Closed-form bounds for heptazethrene in the Hubbard model

The molecule is C₂₈H₁₆, with the SMILES c1cc2cccc3c4cc5cc6cccc7cccc(c5cc4cc(c1)c23)c76. Its 28 carbons, numbered in that order, have one π orbital each, and the 34 bonds are 1–2–…–26, 1–26, 3–27, 7–27, 8–23, 10–21, 12–28, 16–28, 20–28 and 25–27. The Hamiltonian is H = −t Σ hᵢⱼ + U Σ nᵢ↑nᵢ↓, where hᵢⱼ = Σσ (c†ᵢσ cⱼσ + h.c.) hops along a bond. Here t = 1 and U = 2.4, so energies are in units of t.

We bracket E₀, the lowest energy of this finite lattice model with 28 π electrons, from the bond graph and its spectrum. Working figures are rounded, while bounds come from interval arithmetic.

Bounds are rounded outwards (lower ones down, upper ones up), and working figures to the nearest. Gaps and percentages come from the printed bounds, and a percentage after “at least” is rounded down.

The graph is bipartite, with the 14 atoms 1, 3, 5, 7, 9, 11, 13, 15, 17, 19, 21, 23, 25 and 28 on one sublattice and 14 on the other, so by Lieb's theorem the ground state has spin 0. Its adjacency matrix A has no zero eigenvalues, and the eigenvalues are ±x, where y = x² solves y¹⁴ − 34y¹³ + 509y¹² − … + 81 = 0. So x = 2.5848, 2.4504, 2.1002, 1.7801, 1.7321 (twice), 1.3010, 1.2966, 1 (four times), 0.5868 and 0.1280. Dropping the repulsion gives E₀ ≥ −2Σx ≥ −39.385.

At half filling the repulsion equals 1.2Σ(nᵢ − 1)². Give each atom all of its repulsion and half of each hop. Its d neighbours act as one orbital with hopping √d/2, so that star's lowest energy is 0.6 − √(0.36 + d). With 16 of degree 2 and 12 of degree 3, E₀ ≥ −16×0.9363 − 12×1.2331 = −29.7780.

Langer and Mattis's bound splits H − 16.8 by spin, into two copies of Tσ + 0.6Σsᵢ(nᵢσ − ½), where Tσ is one spin's hopping and sᵢ = 2nᵢ,−σ − 1 = ±1 is conserved. With s the diagonal matrix of those signs, each is at least −½tr√(A² + 0.36 − 0.6(As + sA)). Changing sign on one sublattice reverses only the last term, so by concavity it can be dropped:
E₀ ≥ 16.8 − tr√(A² + 0.36) ≈ 16.8 − 2(2.6535 + 2.5228 + 2.1842 + 1.8785 + 2×1.8331 + 1.4327 + 1.4287 + 4×1.1662 + 0.8392 + 0.6135) = −26.9682, and the certified bound is E₀ ≥ −26.969.

Counting closed walks avoids the eigenvalues. From tr A² = 68, Jensen's inequality gives E₀ ≥ 16.8 − 28√(17/7 + 0.36) ≥ −29.958. The graph has 34 bonds, 52 two-bond paths, 80 three-bond paths, 12 three-armed stars and seven 6-cycles, so tr A⁴ = 2×34 + 4×52 = 276 and tr A⁶ = 2×34 + 12×52 + 6×80 + 12×12 + 12×7 = 1400. The Gauss rule with these moments of y = x² has nodes at the roots of 194y² − 1277y + 1189, 1.1225 and 5.4600, with weights 19.5689 and 8.4311. It can only overestimate √(y + 0.36), whose fourth derivative is negative, so E₀ ≥ −27.367, which recovers 87% of the 2.989 that Jensen lost.

For upper bounds, let the two spins fill the negative levels of −A with opposite staggered potentials ±Δ. At Δ = 0.4, with ω = √(x² + Δ²), each eigenvalue ±x contributes −x²/ω to the hopping energy and Δ/ω to the total staggered moment.

x | eigenvalues | ω | x²/ω | Δ/ω
2.5848 | 2 | 2.616 | 2.554 | 0.153
2.4504 | 2 | 2.483 | 2.418 | 0.161
2.1002 | 2 | 2.138 | 2.063 | 0.187
1.7801 | 2 | 1.824 | 1.737 | 0.219
1.7321 | 4 | 1.778 | 1.687 | 0.225
1.3010 | 2 | 1.361 | 1.244 | 0.294
1.2966 | 2 | 1.357 | 1.239 | 0.295
1.0000 | 8 | 1.077 | 0.929 | 0.371
0.5868 | 2 | 0.710 | 0.485 | 0.563
0.1280 | 2 | 0.420 | 0.039 | 0.952

The hopping energy is −37.738, and the moment per atom is m = 0.3399. Each atom's double occupancy is (1 − mᵢ²)/4, and uneven moments only lower the total, so this spin-density wave's repulsion is at most 16.8(1 − m²) ≈ 14.859, and E₀ ≤ −22.879. A self-consistent unrestricted determinant reaches −22.957, with |n↑ − n↓| = 0.50 (11, 24), 0.44 (9, 22), 0.43 (2, 13, 15, 26), 0.40 (4, 17), 0.39 (6, 19), 0.34 (1, 14), 0.33 (5, 18), 0.30 (8, 21), 0.28 (7, 10, 12, 20, 23, 25) and 0.25 (3, 16, 27, 28) on the atoms in brackets.

The free determinant Φ can also be mixed with Σ(nᵢ↑ − ½)(nᵢ↓ − ½)Φ. Φ's bond orders pᵢⱼ = (sign A)ᵢⱼ are 0.688 (1–2), 0.651 (1–26), 0.549 (2–3), 0.554 (3–4), 0.528 (3–27), 0.698 (4–5), 0.639 (5–6), 0.624 (6–7), 0.426 (7–8), 0.544 (7–27), 0.694 (8–9), 0.460 (8–23), 0.528 (9–10), 0.636 (10–11), 0.537 (11–12), 0.587 (12–13) and 0.502 (12–28) up to symmetry. Before rounding, they have Σp⁴ = 4.3531 over all pairs and Σp³ = 6.9747 over bonds. By Wick's theorem the new state has norm² v = (28 + 2×4.3531)/16 = 2.2941, and lies (39.3842 + 2×6.9747)/(4v) = 5.8120 above Φ. This two-state mixture has about −22.5842 + 2.9060 − √(2.9060² + 5.76v), and gives E₀ ≤ −24.332.

With the two-state mixture, −26.969 ≤ E₀ ≤ −24.332, a gap of 11% of that state's binding energy from separate atoms. A matrix-product state of bond dimension 200 reaches −25.128, so at least 30% of that gap is on the upper side. The ground state is also a trial state at any other U′, with energy E₀ + (U′ − 2.4)D, where D = Σ⟨nᵢ↑nᵢ↓⟩. Langer and Mattis's bound is −36.146 at U′ = 0.5 and −19.318 at U′ = 5, so (−19.318 + 25.128)/2.6 ≤ D ≤ (−25.128 + 36.146)/1.9. The mean double occupancy D/28 therefore lies between 0.079 and 0.208.